Raising a lower bound with many small moment matrices: the π and unpaired electrons of the triplet [CH]=N[CH]C with its C1–N bond stretched to 1.65 Å

The triplet C₃H₅N (SMILES [CH]=N[CH]C, with its heavy atoms numbered from the left), with its C1–N bond stretched from 1.27 to 1.65 Å. Bond lengths in Å: N–C3 1.31. We keep 4 electrons in 4 localized ROHF/6-31G* orbitals of the triplet, and freeze the other 26. Filled in the mean field: 1 = π(N–C3). Half filled: 2 = sp(C1), 3 = p(C1). Empty: 4 = π*(N–C3).

Let a_p and b_p remove an up and a down electron from orbital p, and E_pq = a_p†a_q + b_p†b_q. Then H = Σ h_pq E_pq + ½ Σ (pq|rs) (E_pq E_rs − δ_qr E_ps) is defined by these rounded integrals, with h_pq = h_qp and (pq|rs) = (qp|rs) = (rs|pq). Any others are set to zero. That can drop small repulsion integrals, apart from their mean field, which we add to h. With that and the rounding, this H is only a model of the active space. Energies are in millihartree.
h11 = −1437, h22 = −1425, h33 = −1340, h44 = −1055, h13 = −59, h14 = −140, h34 = 14
(11|11) = 493, (11|22) = 259, (11|33) = 258, (11|44) = 489, (22|22) = 577, (22|33) = 492, (22|44) = 248, (33|33) = 551, (33|44) = 247, (44|44) = 525
(12|12) = 3, (13|13) = 17, (14|14) = 145, (23|23) = 44, (24|24) = 3, (34|34) = 18
(11|13) = −32, (11|14) = 56, (11|34) = 21, (22|13) = 40, (22|14) = 43, (22|34) = −48, (33|13) = 50, (33|14) = 34, (33|34) = −54, (44|13) = −39, (44|14) = 15, (44|34) = 33
(12|23) = 5, (13|14) = 17, (13|34) = −15, (14|34) = −27, (23|24) = −8

E₀ is the lowest energy of this finite-basis H for 4 electrons with total spin 1. ⟨H⟩ is linear in the moments γ_pq = ⟨E_pq⟩ and Γ(pq|rs) = ⟨E_pq E_rs⟩ − δ_qr γ_ps, the spin-free one- and two-electron reduced density matrices (RDMs). As H is real, we can take the state to be real, with γ_pq = γ_qp and Γ(pq|rs) = Γ(rs|pq) = Γ(qp|sr). Minimizing ⟨H⟩ over all values of the moments that meet a chosen set of necessary conditions is a semidefinite program, and gives a lower bound (the variational 2-RDM method, or bootstrap).

Our operators are the excitations E_pq, the triplet excitations M_pq = √6 b_p†a_q, the singlet pairs S_pq = b_q a_p + b_p a_q, the triplet pairs T_pq = √6 a_q a_p, the hole pairs S† and T†, and c_p = √2 a_p and c†. The square roots only clear fractions. Averaging a state over all directions of its spin leaves γ and Γ unchanged, so we always do so, for trial states too. Then γ and Γ determine the averages of our operators' products. Normal ordering gives
⟨E_pq†E_rs⟩ = δ_pr γ_qs + Γ(qp|rs)
⟨M_pq†M_rs⟩ = 3δ_pr γ_qs − Γ(qp|rs) − 2Γ(qs|rp)
⟨S_pq†S_rs⟩ = Γ(pr|qs) + Γ(ps|qr)
⟨T_pq†T_rs⟩ = Γ(pr|qs) − Γ(ps|qr)
For holes, add 2δ_pq w_rs + 2δ_rs w_pq − δ_ps w_rq − δ_rq w_ps to each Γ(pq|rs), where w = δ − γ.

The N-representability conditions that we impose are:
- Sum rules, two for the number of electrons and one for the total spin: R = Σ γ_pp − 4, R_pq = Σ_r Γ(pq|rr) − 3γ_pq and V = Σ Γ(pq|qp) + 4 are zero.
- Box bounds: 0 ≤ γ_pp ≤ 2, 0 ≤ Γ(pp|qq) ≤ 4, and any other γ is within ±1 and Γ within ±2.
- ⟨A†A⟩ ≥ 0 for each single operator A above.
- The square O†O has ⟨O†O⟩ ≥ 0 for every real combination O of the operators in a chosen basis, so that their moment matrix ⟨A†B⟩ is positive semidefinite. It has a block for each type of operator, and the constant 1 counts as type E. Complete blocks give the P (S, T), Q (S†, T†) and G (E, M) conditions.

This H is small enough to diagonalize, so we do that first. To make a trial state, we take the main kets of the exact lowest state, and optimize and round their amplitudes. This trial state, which we don't normalize, gives an upper bound. In its kets, pq creates the singlet pair a_p†b_q† + a_q†b_p†, pp creates a_p†b_p†, and a lone p creates a_p†.
ψ = 100|11 2 3⟩ − 20|44 2 3⟩ + 5|13 2 4⟩ + 5|44 1 2⟩ + 4|33 2 4⟩
Its energy is U ≈ −3715.399, and its correlation energy, counted from its first ket, is 31. The orbitals hold 1.91, 1.00, 1.00 and 0.09 electrons. By the gap we mean U minus the lower bound, and by a gain or loss a rise or fall of the lower bound. We also solve with complete blocks beforehand, and use that bound and E₀ to judge our progress and decide when to stop.

We start with these operators in the basis:
Complete blocks: S†, T†
The bound is then −4017.

Small matrices are cheaper than large ones, so instead of enlarging that basis we now choose small sets of operators of one type, and require each set's own moment matrix to be positive semidefinite. Sets may overlap. A step can start a new set, extend one, or merge two, and its cost is the number of new entries below the diagonal. At each step we look for moves that would rule out the current minimizer, and shortlist them by cheap estimates that use ψ. We try each candidate by solving again, and keep the one that gains most for its cost. Those that we show or work through are picked afterwards: the best of each sort of move, and a random sample of the others. Choices are made before rounding, and ties or very near ties are broken arbitrarily. Gains, losses and computed bounds follow from the rounded gaps, so a very small gain or loss shows as zero. Moments, matrix entries, weights and other diagnostics are each rounded from unrounded values, so they can disagree in the last digits, or show as zero when small. Numbers are computed in floating point unless they are called proved. Proved bounds are rounded outwards, and the windows between them come from the printed numbers, as do percentages. By the minimizer we mean the optimal moments, taken near their analytic centre if they aren't unique.

Steps 1 to 9, showing only what we keep:
step | gap | choice | cost | gain
1 | 302 | start {S34, S44} | 1 | 91
2 | 210.6 | start {S11, S14} | 1 | 31.9
3 | 178.7 | start {S14, S34} | 1 | 16.4
4 | 162.3 | start {E11, E22, E44} | 3 | 42.5
5 | 119.8 | add the constant to {E11, E22, E44} | 3 | 46.2
6 | 73.6 | start {E21, E23} | 1 | 5.1
7 | 68.5 | start {S23, S24} | 1 | 9.1
8 | 59.4 | add S11 to {S34, S44} | 2 | 11.3
9 | 48.1 | start {T14, T34} | 1 | 5.4

Step 10. The gap is 42.7. We try 18 candidates, and show 6.
The minimizer has Γ(14|44) = 0.34 (0.01 in ψ; coefficient 30 in ⟨H⟩, counting every term with this moment), Γ(11|44) = 0.05, Γ(13|44) = 0.08, Γ(14|41) = −0.03, Γ(14|43) = −0.03, Γ(33|44) = 0.14, Γ(34|43) = −0.03, Γ(34|44) = −0.08 and Γ(44|44) = 0.17. For O = S14 − 0.8 S44 − 0.3 S34,
⟨O†O⟩ = [Γ(11|44) + Γ(14|41)] + 1.28Γ(44|44) + 0.09[Γ(33|44) + Γ(34|43)] − 3.2Γ(14|44) − 0.6[Γ(13|44) + Γ(14|43)] + 0.96Γ(34|44) = 0.02 + 0.22 + 0.01 − 1.09 − 0.03 − 0.08 = −0.95, against 0.085 in ψ.
candidate | a violated O | ⟨O†O⟩ | in ψ | cost | gain
merge {S11, S14} and {S11, S34, S44} | S14 − 0.8 S44 − 0.3 S34 | −1.0 | 0.08 | 2 | 14.5
merge {S14, S34} and {S11, S34, S44} | S14 − S44 − 0.3 S11 | −1.5 | 0.07 | 2 | 14.5
add S33 to {S14, S34} | S33 − 0.9 S34 | −1.2 | 0.01 | 2 | 3.4
add S44 to {S14, S34} | S14 − 0.8 S44 | −0.84 | 0.078 | 2 | 14.4
add S14 to {S11, S34, S44} | S14 − 0.8 S44 | −0.84 | 0.078 | 3 | 14.5
start {S14, S44} | S14 − 0.8 S44 | −0.84 | 0.078 | 1 | 9.9
We start {S14, S44}.

Step 11. The gap is 32.8. We try 18 candidates, and show 5.
candidate | a violated O | ⟨O†O⟩ | in ψ | cost | gain
merge {S14, S34} and {S14, S44} | S14 − 0.8 S34 − 0.7 S44 | −0.22 | 0.088 | 1 | 4.5
merge {S11, S34, S44} and {S14, S44} | S44 − 0.9 S14 + 0.3 S11 | −0.23 | 0.069 | 2 | 4.6
add S33 to {S14, S34} | S33 − 0.9 S34 | −1.7 | 0.01 | 2 | 6.8
start {S33, S34} | S33 − 0.9 S34 | −1.7 | 0.01 | 1 | 5.1
start {S33, S34, S44} | S33 − 0.7 S34 + 0.5 S44 | −2.0 | 0.03 | 3 | 8.2
We start {S33, S34}.

The dual solution is a certificate: it writes ⟨H⟩ as the bound plus nonnegative terms, such as weighted squares. A term's slack is its value in ψ, so the slacks add up to the gap and show where the bound, or ψ, falls short. In a tight certificate, an operator's square can therefore have a large weight only if the operator nearly annihilates ψ. A certificate's split into squares isn't unique, so squares that we quote in different places can come from different splits.

Step 12. The gap is 27.65. We try 19 candidates, and show 5.
Slack in each block or other part of the certificate, leaving out any that rounds to zero: single operators 0.9, E 3.4, S 3.4, S† 16.5, T 0.8, T† 2.7.
Terms with most slack, taking at most one from each block: the square of S11† − 0.7 S13† + 0.51 S44† + 0.36 S33† + … with weight 30 has 11; the square of T13† + 0.95 T14† − 0.13 T34† with weight 23 has 2.7; the square of E23 − 0.25 E21 with weight 42 has 2.7.
The minimizer has Γ(34|34) = −0.45 (0.00 in ψ; coefficient 18 in ⟨H⟩), Γ(33|33) = 0.02 and Γ(44|44) = 0.12. For O = S33 + 0.9 S44,
⟨O†O⟩ = 2Γ(33|33) + 1.62Γ(44|44) + 3.6Γ(34|34) = 0.04 + 0.19 − 1.62 = −1.39, against 0.14 in ψ.
candidate | a violated O | ⟨O†O⟩ | in ψ | cost | gain
merge {S14, S34} and {S14, S44} | S14 − 0.8 S34 − 0.6 S44 | −0.13 | 0.068 | 1 | 2.88
merge {S14, S44} and {S33, S34} | S33 + 0.9 S44 + 0.05 S34 | −1.4 | 0.14 | 4 | 7.66
add S33 to {S11, S34, S44} | S33 + 0.9 S44 | −1.4 | 0.14 | 3 | 4.20
add S33 to {S14, S44} | S33 + 0.9 S44 | −1.4 | 0.14 | 2 | 5.68
start {E23, E24} | E24 + 0.9 E23 | −0.31 | 0.062 | 1 | 3.50
We start {E23, E24}.

Step 13. The gap is 24.15. We try 19 candidates, and show 8.
candidate | a violated O | ⟨O†O⟩ | in ψ | cost | gain
merge {S14, S34} and {S11, S34, S44} | S14 − S44 − 0.3 S11 | −0.29 | 0.071 | 2 | 3.32
merge {S14, S34} and {S14, S44} | S14 − 0.7 S34 − 0.6 S44 | −0.12 | 0.062 | 1 | 3.20
merge {S11, S34, S44} and {S33, S34} | S33 + 0.9 S44 | −1.0 | 0.14 | 2 | 2.90
merge {S14, S44} and {S33, S34} | S33 + 0.9 S44 + 0.02 S34 | −1.0 | 0.14 | 4 | 5.90
add S44 to {S11, S14} | S14 − S44 − 0.3 S11 | −0.29 | 0.071 | 2 | 2.28
add S13 to {S11, S34, S44} | S34 + 0.7 S44 − 0.6 S13 | −0.47 | 0.34 | 3 | 5.65
add S34 to {S14, S44} | S14 − 0.7 S34 − 0.6 S44 | −0.12 | 0.062 | 2 | 3.20
start {S33, S44} | S33 + 0.9 S44 | −1.0 | 0.14 | 1 | 1.79
We merge {S14, S34} and {S14, S44}.

Step 14. The gap is 20.95. We try 18 candidates, and show 7.
candidate | a violated O | ⟨O†O⟩ | in ψ | cost | gain
merge {S11, S34, S44} and {S33, S34} | S33 + 0.9 S44 | −1.2 | 0.14 | 2 | 3.26
merge {S33, S34} and {S14, S34, S44} | S33 + 0.9 S44 − 0.1 S14 | −1.2 | 0.13 | 2 | 2.70
add S13 to {S11, S34, S44} | S34 + 0.8 S44 − 0.6 S13 | −0.46 | 0.35 | 3 | 4.89
add S33 to {S14, S34, S44} | S33 + 0.9 S44 | −1.2 | 0.14 | 3 | 2.70
start {E31, E34} | E34 − 0.4 E31 | −0.18 | 0.15 | 1 | 1.26
start {E31, E34, E43} | E34 − 0.4 E31 + 0.4 E43 | −0.36 | 0.30 | 3 | 2.91
start {S33, S44} | S33 + 0.9 S44 | −1.2 | 0.14 | 1 | 2.20
We start {S33, S44}.

Step 15. The gap is 18.75. We try 18 candidates, and show 6.
Slack by part: E 2.3, S 2.6, S† 10.4, T 0.7, T† 2.8.
The minimizer has Γ(13|34) = 0.56 (0.10 in ψ; coefficient −30 in ⟨H⟩), γ11 = 1.79, γ14 = 0.01, γ44 = 0.19, Γ(13|31) = −0.83 and Γ(34|43) = −0.08. For O = E34 − 0.5 E31,
⟨O†O⟩ = [γ44 + Γ(34|43)] + 0.25[γ11 + Γ(13|31)] − [γ14 + Γ(13|34)] = 0.11 + 0.24 − 0.57 = −0.22, against 0.22 in ψ.
candidate | a violated O | ⟨O†O⟩ | in ψ | cost | gain
merge {S11, S34, S44} and {S33, S34} | S44 + 0.8 S33 + 0.3 S11 | −0.16 | 0.052 | 2 | 1.06
add E34 to {1, E11, E22, E44} | E22 − E34 − 0.6 E44 − 0.4 E11 | −0.33 | 0.080 | 4 | 5.26
add S22 to {S14, S34, S44} | S34 − 0.9 S22 | −0.19 | 0.042 | 3 | 0.77
add S11 to {S33, S44} | S44 + 0.8 S33 + 0.3 S11 | −0.16 | 0.052 | 2 | 0.84
start {E13, E43} | E13 − 0.5 E43 | −0.16 | 0.19 | 1 | 0.27
start {E31, E34} | E34 − 0.5 E31 | −0.22 | 0.22 | 1 | 1.49
We start {E31, E34}.

Step 16. The gap is 17.26. We try 19 candidates, and show 4.
candidate | a violated O | ⟨O†O⟩ | in ψ | cost | gain
merge {E21, E23} and {E23, E24} | E23 + 0.7 E24 − 0.3 E21 | −0.089 | 0.12 | 1 | 0.78
add E22 to {E31, E34} | E34 − 0.3 E31 − 0.2 E22 | −0.053 | 0.13 | 2 | 0.77
add S13 to {S11, S34, S44} | S34 + 0.9 S44 − 0.6 S13 | −0.36 | 0.37 | 3 | 3.80
start {S22, S34} | S22 − 0.9 S34 | −0.25 | 0.034 | 1 | 0.62
We add S13 to {S11, S34, S44}.

Step 17. The gap is 13.46. We try 19 candidates, and show 5.
Slack by part: E 4.8, S 1.5, S† 5.5, T 0.9, T† 0.8.
Terms with most slack: the square of S11† + 0.44 S14† + 0.38 S22† + 0.26 S44† + … with weight 40 has 2.7; the square of E34 − 0.4 E31 with weight 16 has 2.3; the square of E23 − 0.3 E21 with weight 17 has 1.5.
The minimizer has Γ(23|24) = 0.14 (0.00 in ψ; coefficient −16 in ⟨H⟩), Γ(23|42) = −0.27 (0.00 in ψ; coefficient −16 in ⟨H⟩), Γ(24|42) = −0.15 (−0.05 in ψ; coefficient 3 in ⟨H⟩), γ22 = 1.01, γ44 = 0.21, Γ(23|32) = −0.92 and Γ(24|24) = −0.04. For O = E32 − 0.9 E24 + 0.2 E42,
⟨O†O⟩ = [γ22 + Γ(23|32)] + 0.81[γ44 + Γ(24|42)] + 0.04[γ22 + Γ(24|42)] − 1.8Γ(23|24) + 0.4Γ(23|42) − 0.36Γ(24|24) = 0.090 + 0.049 + 0.034 − 0.252 − 0.108 + 0.014 = −0.173, against 0.076 in ψ.
candidate | a violated O | ⟨O†O⟩ | in ψ | cost | gain
merge {1, E11, E22, E44} and {E31, E34} | E34 − 0.6 E22 − 0.4 E31 + 0.2 E11 | −0.17 | 0.20 | 8 | 5.57
merge {S33, S44} and {S11, S13, S34, S44} | S44 + 0.9 S33 + 0.3 S11 − 0.3 S34 + 0.002 S13 | −0.24 | 0.050 | 3 | 0.81
add E13 to {1, E11, E22, E44} | E22 + 0.9 E13 − 0.7 E44 − 0.6 E11 | −0.21 | 0.069 | 4 | 5.16
start {E24, E32, E42} | E32 − 0.9 E24 + 0.2 E42 | −0.17 | 0.076 | 3 | 0.84
start {S22, S34} | S22 − S34 | −0.27 | 0.042 | 1 | 0.74
We add E13 to {1, E11, E22, E44}.

Step 18. The gap is 8.30. We try 19 candidates, and show 8.
Slack by part: E 3.3, S 1.2, S† 3.3, T 0.1, T† 0.4.
Terms with most slack: the square of E34 − 0.33 E31 with weight 20 has 2.2; the square of S11† + 0.5 S22† + 0.43 S14† + 0.26 S33† + … with weight 45 has 1.4; the square of E24 + 0.6 E23 with weight 12 has 0.6.
candidate | a violated O | ⟨O†O⟩ | in ψ | cost | gain
merge {S33, S34} and {S33, S44} | S33 − 0.5 S34 + 0.4 S44 | −0.029 | 0.019 | 1 | 0.31
merge {S33, S44} and {S11, S13, S34, S44} | S44 + 0.9 S33 + 0.2 S11 − 0.2 S34 − 0.1 S13 | −0.14 | 0.001 | 3 | 0.51
add S22 to {S33, S34} | S22 − 0.8 S34 | −0.15 | 0.027 | 2 | 0.70
add S11 to {S33, S44} | S44 + 0.8 S33 + 0.2 S11 | −0.11 | 0.013 | 2 | 0.43
add S34 to {S33, S44} | S33 − 0.5 S34 + 0.4 S44 | −0.029 | 0.019 | 2 | 0.31
add S22 to {S11, S13, S34, S44} | S22 − 0.8 S34 | −0.15 | 0.027 | 4 | 0.45
start {E24, E32} | E24 − E32 | −0.12 | 0.045 | 1 | 0.49
start {M14, M33, M41} | M14 + 0.2 M33 − 0.2 M41 | −0.064 | 0.084 | 3 | 1.10
We start {E24, E32}.

Step 19. The gap is 7.81. We try 19 candidates, and show 7.
The minimizer has Γ(34|34) = −0.046 (0.00 in ψ; coefficient 18 in ⟨H⟩), Γ(14|14) = −0.45 (−0.38 in ψ; coefficient 145 in ⟨H⟩), Γ(11|11) = 1.86, Γ(13|13) = 0.01, Γ(33|33) = 0.019 and Γ(44|44) = 0.110. For O = S44 + 0.9 S33 + 0.2 S11,
⟨O†O⟩ = 2Γ(44|44) + 1.62Γ(33|33) + 0.08Γ(11|11) + 3.6Γ(34|34) + 0.8Γ(14|14) + 0.72Γ(13|13) = 0.220 + 0.031 + 0.149 − 0.166 − 0.360 + 0.007 = −0.119, against 0.014 in ψ.
candidate | a violated O | ⟨O†O⟩ | in ψ | cost | gain
merge {S33, S34} and {S33, S44} | S33 − 0.5 S34 + 0.3 S44 | −0.025 | 0.010 | 1 | 0.31
merge {S33, S44} and {S11, S13, S34, S44} | S44 + 0.9 S33 + 0.2 S11 − 0.2 S34 − 0.1 S13 | −0.14 | 0.001 | 3 | 0.50
add S44 to {S33, S34} | S33 − 0.5 S34 + 0.3 S44 | −0.025 | 0.010 | 2 | 0.31
add S11 to {S33, S44} | S44 + 0.9 S33 + 0.2 S11 | −0.12 | 0.014 | 2 | 0.42
add S34 to {S33, S44} | S33 − 0.5 S34 + 0.3 S44 | −0.025 | 0.010 | 2 | 0.31
start {E14, E22, E33} | E14 − E22 + E33 | −0.23 | 0.086 | 3 | 0.08
start {M14, M33, M41} | M14 + 0.2 M33 − 0.2 M41 | −0.051 | 0.084 | 3 | 0.86
We merge {S33, S34} and {S33, S44}.

Step 20. The gap is 7.50. We try 21 candidates, and show 6.
The minimizer has Γ(13|34) = 0.36 (0.10 in ψ; coefficient −30 in ⟨H⟩). For A = E34, B = E31 and C = E22,
⟨A†A⟩ = γ44 + Γ(34|43) = 0.102
⟨A†B⟩ = γ14 + Γ(13|34) = 0.314, ⟨B†B⟩ = γ11 + Γ(13|31) = 0.96
⟨A†C⟩ = Γ(22|34) = 0.126, ⟨B†C⟩ = Γ(13|22) = 0.07, ⟨C†C⟩ = γ22 + Γ(22|22) = 1.02
So O = A − 0.3B − 0.1C has ⟨O†O⟩ = −0.011, against 0.10 in ψ.
candidate | a violated O | ⟨O†O⟩ | in ψ | cost | gain
merge {E31, E34} and {1, E11, E13, E22, E44} | E22 − 0.7 E44 − 0.6 E11 − 0.6 E34 + 0.3 E13 + 0.2 | −0.048 | 0.015 | 10 | 1.63
add E22 to {E31, E34} | E34 − 0.3 E31 − 0.1 E22 | −0.011 | 0.10 | 2 | 0.19
add E34 to {1, E11, E13, E22, E44} | E22 − 0.6 E34 − 0.5 E11 − 0.5 E44 | −0.030 | 0.013 | 5 | 1.19
add S13 to {S11, S14} | S14 − 0.1 S13 + 0.03 S11 | −0.0044 | 0.011 | 2 | 0.10
add S22 to {S11, S13, S34, S44} | S44 + 0.8 S22 + 0.2 S11 | −0.060 | 0.010 | 4 | 0.02
start {M14, M33, M41} | M14 + 0.2 M33 − 0.2 M41 | −0.053 | 0.084 | 3 | 0.90
We start {M14, M33, M41}.

Steps 21 and 22, showing only what we keep:
step | gap | choice | cost | gain
21 | 6.60 | add E34 to {1, E11, E13, E22, E44} | 5 | 2.83
22 | 3.77 | add M43 to {M14, M33, M41} | 3 | 0.75

We stop here to keep the program small. We end with 12 sets and 40 entries, for which the bound is −3718.42 and the gap is 3.02:
set | loss if removed
E21, E23 | 0.00
E23, E24 | 0.00
E31, E34 | 0.00
E24, E32 | 0.39
1, E11, E13, E22, E34, E44 | 126.8
M14, M33, M41, M43 | 3.29
S11, S14 | 0.00
S23, S24 | 0.11
S14, S34, S44 | 19.15
S11, S13, S34, S44 | 3.47
S33, S34, S44 | 3.10
T14, T34 | 0.05
Merging all the sets of each type would take 90 entries and leave a gap of 2.221.

Completing every block, which gives all of P, Q and G, would leave a gap of 1.470. Adding the T1 and T2 conditions as well, ⟨O†O + OO†⟩ ≥ 0 for every cubic O, would leave 0.205.

For a proof in whole numbers, we take the conditions that we chose, and leave out operators or split blocks wherever that loses little. We then search for whole numbers near their sum-of-squares certificate for 40⟨H⟩, by lattice reduction and simulated annealing, having found nothing good enough for 10⟨H⟩ or 20⟨H⟩. Each Gram matrix Z below is given by its lower triangle. It is positive semidefinite, since in Gaussian elimination every pivot is positive, and so Σ Z_AB ⟨A†B⟩ ≥ 0.

E32: 241
E24: −230 223
Pivots: 241, 3.5

1: 28715
E44: −14203 7085
E11: −13748 6862 6650
E13: 3605 −1795 −1736 459
E34: −2950 1466 1422 −368 311
E22: −1209 479 447 −134 104 308
Pivots: 28715, 60, 3.7, 2.6, 3.7, 0.02

M14: 2597
M41: −524 106
M33: 233 −47 21
M43: 134 −27 12 7
Pivots: 2597, 0.27, 0.09, 0.07

S23: 1347
S24: −320 137
Pivots: 1347, 61

S14: 5167
S34: −1187 278
S44: −536 125 58
Pivots: 5167, 5.3, 1.7

S44: 1572
S34: 666 286
S11: 354 150 80
S13: −209 −88 −47 28
Pivots: 1572, 3.8, 0.28, 0.12

S33: 491
S34: −186 80
S44: 141 −55 42
Pivots: 491, 10, 1.2

S14†: 4598
S11†: 260 1419
S22†: 0 30 1283
S13†: 901 −492 100 623
S33†: −116 170 440 233 537
S44†: −24 310 30 −130 39 70
S34†: −43 190 −45 −113 −24 43 32
Pivots: 4598, 1404, 1282, 227, 2.8, 0.20, 0.17

S23†: 412
S12†: 200 360
Pivots: 412, 263

T14: 614
T34: −92 16
Pivots: 614, 2.2

T14†: 408
T13†: 221 190
T34†: −31 −27 4
Pivots: 408, 70, 0.16

Sum rules: −22905 R + 332 R11 + 3068 R13 + 3440 R14 + 8774 R22 + 9147 R33 − 3408 R34 + 51 R44 − 120 V
Subtract the averages of all these from 40⟨H⟩. For example, these coefficients of 40⟨H⟩ split as follows:
γ14: −11200 = −718 (S†) − 162 (T†) − 10320 (sum rules)
Γ(11|14): 4480 = 1040 (S†) + 3440 (sum rules)
Γ(12|21): 120 = 360 (S†) − 240 (sum rules)
Γ(13|31): 680 = 459 (E) + 28 (S) + 623 (S†) − 190 (T†) − 240 (sum rules)
Γ(13|34): −1200 = −744 (M) − 176 (S) − 226 (S†) − 54 (T†)
Γ(14|14): 5800 = 3144 (M) + 1416 (S) + 1240 (S†)
Γ(14|22): 3440 = 3440 (sum rules)
Γ(23|32): 1760 = 241 (E) + 1347 (S) + 412 (S†) − 240 (sum rules)
The remainder is −148753 + 72Γ(11|44) + 12Γ(22|22), which by the box bounds is at least −148753.
So E₀ ≥ −148753/40. The computed bound was −3718.42, so this shorter proof gives up 0.41.

With the trial state, we have proved −3718.83 ≤ E₀ ≤ −3715.39, a window of 3.44, or 11% of ψ's correlation energy. Our earlier diagonalization gave E₀ ≈ −3715.60, so the lower bound is off by 3.23 and the upper by 0.21.